Weighted cluster bounds for the Hubbard model on a two-dimensional net with triangles, 8-rings and three sites per cell at n = 1

Spin-½ electrons move on an infinite two-dimensional lattice with sites A, B and C in each cell. Each cell's bonds, with the far end's cell offset in brackets, are of three types:
  α: A–B, B–C
  β: A–C
  γ: C–C(1,0), A–A(1,1)
Coordination numbers are 4 for A and C, and 2 for B.

  H = −Σ_bonds t T_ij + Σ_sites U d_i,

with T_ij = Σ_σ (c†_iσ c_jσ + h.c.), n_i = n_i↑ + n_i↓ and d_i = n_i↑ n_i↓. Here t = 1 and U = 8. There is n = 1 electron per site, and e is the ground-state energy per site. How well do clusters of 2 to 8 sites, and stars, bound e from below?

Bounds are rounded outwards (lower ones down, upper ones up), and levels are rounded down unless marked “about”. Unless stated otherwise, gaps and percentages come from the printed numbers.

Single bonds. Sharing each site's terms equally among its bonds writes H − μ Σ n_i, with μ = 4, as a sum of two-site operators h.
  α, 2 per cell (1 = A, 2 = B): h = −T_12 + 2 d_1 + 4 d_2 − n_1 − 2 n_2. With N = 0 to 4 electrons the lowest levels are 0, −1.5 − 0.5√5 ≥ −2.6181, −4, −1.5 − 0.5√5 ≥ −2.6181 and 0.
  β, 1 per cell (1 = A, 2 = C): h = −T_12 + 2(d_1 + d_2) − (n_1 + n_2). The levels are 0, −2, −1 − √5 ≥ −3.2361, −2 and 0.
  γ, 2 per cell (1 = C, 2 = C): the same h as β.
A cell has ⟨Σ n_i⟩ = 3, so e ≥ [2 × (−4) − 3.2361 + 2 × (−3.2361) + 4 × 3]/3 ≥ −1.9028.

Stars. Give each site its own terms, with μ = 4, and half of each of its bonds. Its neighbours then enter through a single orbital 2, with hopping ½√(Σt²).
  A and C: Σt² = 4 × 1², so h = −T_12 + 8 d_1 − 4 n_1, with lowest levels 0, −2 − √5 ≥ −4.2361, −2 − 2√2 ≥ −4.8285, −2 − √5 ≥ −4.2361 and 0 for N = 0 to 4.
  B: Σt² = 2 × 1², so h = −√0.5 T_12 + 8 d_1 − 4 n_1, with lowest levels 0, −2 − 1.5√2 ≥ −4.1214, −2 − √6 ≥ −4.4495, −2 − 1.5√2 ≥ −4.1214 and 0 for N = 0 to 4.
So e ≥ [2 × (−4.8285) − 4.4495 + 4 × 3]/3 ≥ −0.7022.

Upper bounds come from trial states. Uncorrelated sites, filled at random so as to minimize just the on-site terms, have energy 0. A Hartree–Fock state in a doubled cell (local spins up to 0.48, hardly any net spin) gives e ≤ −0.3445. Separate strips holding 14/15 of the bonds, in matrix-product states of bond dimension 120, give e ≤ −0.3831. A gap is the distance from a lower bound to −0.3831, relative to the energy 0.3831 gained over the uncorrelated sites.

Anderson's clusters. Averaging a ground state over the lattice's symmetries keeps its energy and gives equivalent terms equal means. The equivalent sites are A ~ C. So if a cluster operator h has the same total coefficient, for each type of term, as one cell of H − μ Σ n_i, then 3e − 3μ = ⟨h⟩, which is at least the lowest level λ of h over all sectors of particle number and Sᶻ. Each bound has its own best μ, and a cluster's means refer to a mixture of the lowest states of h with the right density. Several clusters (I, II, …) may share h, and then their λ add. In equal sharing, each of them counts once for every symmetric copy that it has per cell. The table gives the lower bound on e when each total is shared equally, and when the shares are optimized. Sites are named by position, so B10 is site B of cell (1,0).
row | sites | shape | bonds | largest sector | equal weights | optimized | gap | seconds
(a) | A00 B00 C00; A00 B00 A11 | triangle; path | 2α 1β; 1α 1γ | 9 | −1.2420 | −1.1521 | 201% | 0.1
(b) | A00 B00 C00 C10 | triangle, one dangling site | 2α 1β 1γ | 36 | −1.0019 | −0.7785 | 103% | 0.1
(c) | A00 B00 C00 A10 C10 | triangle, two dangling sites | 2α 2β 1γ | 100 | −1.1169 | −0.7738 | 102% | 0.3
(d) | A00 A11 B11 C11 A22 | triangle, two dangling sites | 2α 1β 2γ | 100 | −0.7460 | −0.5475 | 43% | 0.2
(e) | A00 B00 C00 A10 B10 C10 | two triangles | 4α 2β 1γ | 400 | −1.0538 | −0.7362 | 92% | 0.3
(f) | A00 C01 A11 B11 C11 C21 | triangle, three dangling sites | 2α 1β 3γ | 400 | −0.6985 | −0.5391 | 41% | 0.6
(g) | A00 B00 C00 C01 A11 B11 C11 | two triangles, one dangling site | 4α 2β 2γ | 1225 | −0.8512 | −0.7144 | 86% | 2
(h) | A00 C01 A11 B11 C11 C21 A22 | triangle, four dangling sites | 2α 1β 4γ | 1225 | −0.6731 | −0.5088 | 33% | 0.8
(i) | A00 B00 C00 A10 B10 C10 A11 A21 | two triangles, two dangling sites | 4α 2β 3γ | 4900 | −0.7588 | −0.7123 | 86% | 8
(j) | A00 A11 B11 C11 A22 B22 C22 A33 | two triangles, two dangling sites | 4α 2β 3γ | 4900 | −0.7270 | −0.5006 | 31% | 7
With equal weights (c), (e), (g), (i) and (j) each lose to some smaller cluster. Optimized, (d) with 5 sites beats every equal-weight row. At equal size, optimized (f) beats (e) and (h) beats (g) despite having fewer bonds.

Number the sites as listed, from 1. Row (a) has bonds α 12 23, β 13 in I and α 12, γ 13 in II. Its optimized weights, at μ = 2.22, round to
  h on I = −1.81(T_12 + T_23)/2 − T_13 + 5.3(d_1 + d_3)/2 + 8 d_2 − 2.97(n_1 + n_3)/2 − 2.2 n_2.
  h on II = −0.19 T_12 − 2 T_13 + 5.97 d_1 + 4.73 d_3 − 1.03 n_1 − 0.44 n_3 − 0.02 n_2.
With 0, 1, 2, … electrons the lowest levels are about 0.00, −3.63, −6.35, −6.466, −5.28, −3.12, 2.96 on I; 0.00, −2.76, −3.645, −3.650, −3.654, 1.08, 7.72 on II. The proved minima give e ≥ [−6.4664 − 3.6543 + 2.22 × 3]/3 ≥ −1.1536. A separate certificate, not shown, has less rounded coefficients, and its own minima over all particle numbers give −1.1521.

Row (d) has bonds α 23 34, β 24, γ 12 25. Its optimized weights, at μ = 4.15, round to
  h = −1.44 T_23 − 0.56 T_34 − T_24 − 2(T_12 + T_25)/2 + 1.68(d_1 + d_5)/2 + 13.61 d_2 + 0.71 d_4 + 8 d_3 − 0.66(n_1 + n_5)/2 − 6.91 n_2 − 0.73 n_4 − 4.15 n_3.
The levels are about 0.00, −7.93, −12.53, −13.38, −13.96, −14.095, −14.058, −13.64, −12.62, −8.51, −0.90. The proved minimum gives e ≥ [−14.0953 + 4.15 × 3]/3 ≥ −0.5485. A separate certificate with less rounded coefficients gives −0.5475.

Row (f) has bonds α 34 45, β 35, γ 13 25 56. Its optimized weights, at μ = 3.95, round to
  h = −0.61 T_34 − 1.39 T_45 − T_35 − 0.1 T_13 − 1.9(T_25 + T_56)/2 − 0.04 d_1 + 1.41(d_2 + d_6)/2 + 1.77 d_3 + 12.86 d_5 + 8 d_4 + 0.03 n_1 − 0.32(n_2 + n_6)/2 − 1.11 n_3 − 6.5 n_5 − 3.95 n_4.
The levels are about 0.00, −7.53, −11.98, −12.88, −13.460, −13.473, −13.467, −13.461, −13.04, −12.50, −11.25, −7.00, 0.30. The proved minimum gives e ≥ [−13.4734 + 3.95 × 3]/3 ≥ −0.5412. A separate certificate with less rounded coefficients gives −0.5391.

Row (h) has bonds α 34 45, β 35, γ 13 25 37 56. In its certificate, at μ = 4.5, h is the sum over rows of the coefficient times the average of the operators.
operators | equal share | mean at equal shares (uncertified) | optimized coefficient, rounded
d_i on A and C, total 16:
  d_1, d_2, d_6, d_7 | 2/3 | 0.04 | 1.16
  d_3, d_5 | 1/3 | 0.12 | 14.84
n_i on A and C, total −9:
  n_1, n_2, n_6, n_7 | 2/3 | 1.01 | −0.99
  n_3, n_5 | 1/3 | 0.98 | −8.01
The terms that leave no choice add −2(T_34 + T_45)/2 − T_35 − 2(T_13 + T_25 + T_37 + T_56)/4 + 8 d_4 − 4.5 n_4.
The levels are about 0.00, −6.24, −11.25, −13.56, −14.19, −14.62, −14.82, −15.026, −15.028, −15.026, −14.96, −14.42, −12.04, −7.53, −3.00. The proved minimum gives e ≥ [−15.0278 + 4.5 × 3]/3 ≥ −0.5093. A separate certificate with less rounded coefficients gives −0.5088. Equal weights let ⟨d_3⟩ exceed ⟨d_1⟩ by 0.08, and the optimum brings both to about 0.07.

Reweighting (h) gains 0.1643, or 57% of its gap at equal weights. By the unrounded bounds of separate runs, reweighting only d_i gives 18% of that gain and only n_i gives 1%.

The gap 0.1257 of (h) splits among the terms of H by the difference of their uncertified means:
term | coefficient per site | mean in the bound | in the best trial state | part of the gap
T_ij on α bonds | −2/3 | 0.531 | 0.562 | −0.021
T_ij on β bonds | −1/3 | 0.411 | 0.186 | 0.075
T_ij on γ bonds | −2/3 | 0.774 | 0.431 | 0.229
d_i on A and C | 16/3 | 0.074 | 0.049 | −0.133
d_i on B | 8/3 | 0.038 | 0.029 | −0.024

Result: −0.5006 ≤ e ≤ −0.3831, a gap of 31%. The lower bound comes from row (j), by a separate certificate that is not shown. The best mean-field energy found, −0.3445, is too high by 0.0386 to 0.1561.